Bounds on the spin states of a linear trimer of e_g ions with two electrons

The cluster has six orbitals and two electrons, with model parameters in eV:
- ions A and C: orbitals z² and x²−y² at ε = 0, with z² raised by 1; U = 4, J = 0.8
- ion B: orbitals z² and x²−y² at ε = −2, with z² raised by 1; U = 4, J = 0.8
Each atom has Σ εᵢnᵢ + U Σ nᵢ↑nᵢ↓, plus Kanamori's (U − 5J/2)nᵢnⱼ − 2J Sᵢ·Sⱼ + J(c†ᵢ↑c†ᵢ↓cⱼ↓cⱼ↑ + h.c.) for each pair of its orbitals. The hopping −t Σσ (c†ᵢσ cⱼσ + h.c.) has t = 0.6 for A(z²)–B(z²) and B(z²)–C(z²); t = 0.3 for A(x²−y²)–B(x²−y²) and B(x²−y²)–C(x²−y²).

E(S) is this finite model's lowest energy with total spin S, measured from −2 eV, the rounded minimum without hopping. Which spin is lowest, and how much of the Hilbert space does a proof need?

Bounds are rounded outwards (lower ones down, upper ones up, after a tiny safety margin that can shift even round values). Unless stated otherwise, differences and percentages come from the printed numbers.

Write n(s) for an atom with n electrons and spin s. The atomic multiplets used below are
- A and C: 0(0) at 0; 1(1/2) at 0 and 1; 2(1) at 2.6; 2(0) at 3.719 and 6.281
- B: 0(0) at 0; 1(1/2) at −2 and −1; 2(1) at −1.4; 2(0) at −0.281 and 2.281

Sort the states of spin S into classes by the multiplet on each atom, merging classes that differ by a symmetry of the bond pattern. If a state's parts have lengths xₖ, then ⟨H⟩ ≥ Σ fₖxₖ² − 2Σ τₖₗxₖxₗ, where fₖ is class k's atomic energy and τₖₗ, for l < k, is the norm of the hopping between two classes. So this comparison matrix's lowest eigenvalue bounds E(S) from below. H also conserves the parity of the electron count in each of {A(z²), B(z²), C(z²)} and {A(x²−y²), B(x²−y²), C(x²−y²)}, so each parity sector can have its own matrix, and E(S) is at least the least of their bounds. Numerically a lowest state lies in (even, even) for S = 0 and (odd, odd) for S = 1. There the matrix has eight classes for S = 0 and five classes for S = 1.

class | A B C | f | τ to earlier rows, S = 0 | τ to earlier rows, S = 1 | x² at the bound, S = 0 | true weight
1 | 1(1/2) 1(1/2) 0(0) | 0 | – | no such state | 0.869 | 0.887
2 | 0(0) 2(1) 0(0) | 0.6 | no such state | – | – | –
3 | 1(1/2) 1(1/2) 0(0) | −1 + 2 = 1 | no such state | 0.424 to 2 | – | –
4 | 1(1/2) 1(1/2) 0(0) | 1 − 2 + 2 = 1 | no such state | 0.849 to 2 | – | –
5 | 0(0) 2(0) 0(0) | 1.719 | 0.566 to 1 | no such state | 0.080 | 0.075
6 | 1(1/2) 0(0) 1(1/2) | 2 | 0.424 to 1 | no such state | 0.030 | 0.031
7 | 1(1/2) 1(1/2) 0(0) | 2 | 0.397 to 5 | no such state | 0.011 | 0.002
8 | 1(1/2) 0(0) 1(1/2) | 3 | no such state | 0.600 to 3, 0.300 to 4 | – | –
9 | 1(1/2) 0(0) 1(1/2) | 4 | 0.849 to 7 | no such state | 0.0004 | 0.00006
10 | 0(0) 2(0) 0(0) | 4.281 | 0.199 to 1, 1.13 to 7 | no such state | 0.004 | 0.001
11 | 2(1) 0(0) 0(0) | 4.6 | no such state | 0.600 to 3, 0.300 to 4 | – | –
12 | 2(0) 0(0) 0(0) | 5.719 | 0.400 to 1, 0.281 to 7 | no such state | 0.005 | 0.004
13 | 2(0) 0(0) 0(0) | 8.281 | 0.140 to 1, 0.801 to 7 | no such state | 0.0006 | 0.0001

With their entries unrounded, the matrices' lowest eigenvalues are at least −0.2970 and −0.2360. Next, keep all states below a cut in f. Alone they give an upper bound. Keeping their coupling to the rest, whose own block is replaced by floors from its comparison matrix, gives a lower bound. For S = 0 the cuts keep 2, 11 and 17 of 21 states. The last row is a verified diagonalization, and the others took 0.08 s in all.

method | E(0) | E(1)
classes by charge alone | ≥ −0.906 | ≥ −0.921
classes by multiplet | ≥ −0.297 | ≥ −0.236
classes by multiplet and parity | ≥ −0.297 | ≥ −0.236
cut at 1 eV | [−0.297, 0.001] | [−0.236, 0.001]
cut at 3 eV | [−0.280, −0.248] | [−0.236, −0.169]
cut at 6 eV | [−0.280, −0.278] | [−0.236, −0.235]
all states | [−0.2799, −0.2798] | [−0.2360, −0.2359]

For S = 0 the multiplet bound in the sector shown misses the last row's upper end by 0.0172 eV, or 6.1% of |E(0)|, which measures the gain from hopping. Making the true state's couplings between classes all negative accounts for 100% of the unrounded slack; that part is interference around loops of classes. The ground state is a singlet, and the triplet is 43.8 to 44.0 meV higher. Given its upper bound, the rows down to classes by multiplet already exclude the other spin shown.

With every hopping scaled, the bound by multiplet and parity and a numerical eigenvector give these brackets.

factor | E(0) | E(1) | width/|E(0)|
0.25 | [−0.01965, −0.01957] | [−0.00561, −0.00560] | 0.41%
0.5 | [−0.0775, −0.0762] | [−0.02226, −0.02225] | 1.7%
1.5 | [−0.646, −0.566] | [−0.78413, −0.78412] | 14%
2 | [−1.136, −0.914] | [−1.35532, −1.35531] | 24%